A two-dimensional exciton near a dielectric interface

At the distance d = 1 begins a medium with 1/3 times the permittivity, so v = 1/r + 0.5/√(r² + 4). In excitonic units the relative motion in the continuum plane has H = −½∇² + V, with V = −v. Enclose E, the lowest level with angular momentum m = 3.

Bounds are rounded outwards (lower ones down, upper ones up), and coefficients so as to lower each tangent and raise the parabola. Gaps and percentages come from the printed numbers.

On radial functions, with measure r dr, H = −½(d²/dr² + (1/r)d/dr) + 4.5/r² + V. Near 0, v ≈ 1/r + 0.25, and far out v ≈ 1.5/r − 1/r³. Since V ≥ −1.5/r, the Coulomb level with no nodes, n = 7/2, gives E ≥ −1.5²/(2·3.5²) = −9/98. V is convex in 1/r, so it lies above its tangent at r = 8.6, −0.003 − 1.463/r. Hence E ≥ −0.003 − 1.463²/(2·3.5²) ≥ −0.0904. V is concave in r², so it lies below the parabola −0.2027 + 0.0005546r² that touches at r = 11. Its frequency is ω = √0.0011092, so E ≤ −0.2027 + 4ω ≤ −0.0694.

The positive function ψ = r³ (r + 0.74)^(0.074) exp(−0.42r) has
  Hψ/ψ = V − 0.0882 + 1.12/r + 0.38108/(r + 0.74) + 0.034262/(r + 0.74)².
Interval arithmetic shows that this exceeds −0.0903 everywhere, so by Barta's theorem E does too.
Some values, each from the unrounded v:
r | r·v | V | tangent | parabola | Hψ/ψ
0.3 | 1.07 | −3.58 | −4.88 | −0.203 | 0.463
1 | 1.22 | −1.22 | −1.47 | −0.202 | 0.0385
2 | 1.35 | −0.677 | −0.735 | −0.200 | −0.0613
5 | 1.46 | −0.293 | −0.296 | −0.189 | −0.0896
7 | 1.48 | −0.212 | −0.212 | −0.176 | −0.0899
10 | 1.49 | −0.149 | −0.149 | −0.147 | −0.0894
20 | 1.50 | −0.0749 | −0.0762 | 0.0191 | −0.0886
50 | 1.50 | −0.0300 | −0.0323 | 1.18 | −0.0883

Temple's E ≥ ⟨H⟩ − variance/(ρ − ⟨H⟩) needs a floor ρ under all but one level of m = 3. The tangent at r = 13, with n = 9/2, gives −0.0009 − 1.483²/(2·4.5²) ≥ −0.0553. That is used as ρ. The trial φ = r³ (1 + (3/14)r)exp(−0.5r) has Hφ = r³ (1/7 − (3/112)r)exp(−0.5r) + (V + 1/r)φ, so ⟨H⟩ ≈ 0.09037 − 0.17959 = −0.08922, the first term being kinetic, with variance 8.59e-6. Subtracting 8.59e-6/0.0339 gives E ≥ −0.08948.

Lehmann's and Ritz's bounds from r³ (1 + (α − 2/7)r)exp(−αr), with a geometric sequence of α chosen afresh in each row. The moments (uncertified) are Ritz's, and the variance is that of the mixture with the highest Temple bound. Gaps are relative to the binding at the best upper bound.
functions | first α | ratio | ⟨r⟩ | ⟨v⟩ | variance | lower | upper | gap/binding | seconds, given the α
1 | 0.5 | – | 9.30 | 0.180 | 8.6e-6 | −0.08948 | −0.08922 | 0.0029 | 0.005
2 | 0.46 | 1.5 | 9.66 | 0.174 | 7.1e-8 | −0.0893683 | −0.0893665 | 2.0e-5 | 0.007
3 | 0.46 | 1.2 | 9.65 | 0.175 | 2.5e-8 | −0.08936763 | −0.08936691 | 8.1e-6 | 0.007
5 | 0.4 | 1.2 | 9.65 | 0.175 | 4.9e-9 | −0.08936727 | −0.08936712 | 1.7e-6 | 0.01
8 | 0.4 | 1.2 | 9.65 | 0.175 | 6.1e-10 | −0.0893671312 | −0.0893671278 | 3.8e-8 | 0.01

So −0.0893671312 ≤ E ≤ −0.0893671278. Half of the variance comes from r < 12 with one function, and from r < 23 with 8. Relative to the binding energy, the earlier lower bounds fall short of the best upper one by 2.8% (Coulomb), 1.2% (tangent) and 1.0% (Barta).

Varying d:
d | tangent | parabola | lower | upper
0.35 | −0.0918 | −0.0698 | −0.091481 | −0.091480
0.7 | −0.0911 | −0.0698 | −0.090519 | −0.090518
1 | −0.0904 | −0.0694 | −0.089368 | −0.089367
1.4 | −0.0888 | −0.0687 | −0.087574 | −0.087573
2.8 | −0.0829 | −0.0654 | −0.080942 | −0.080941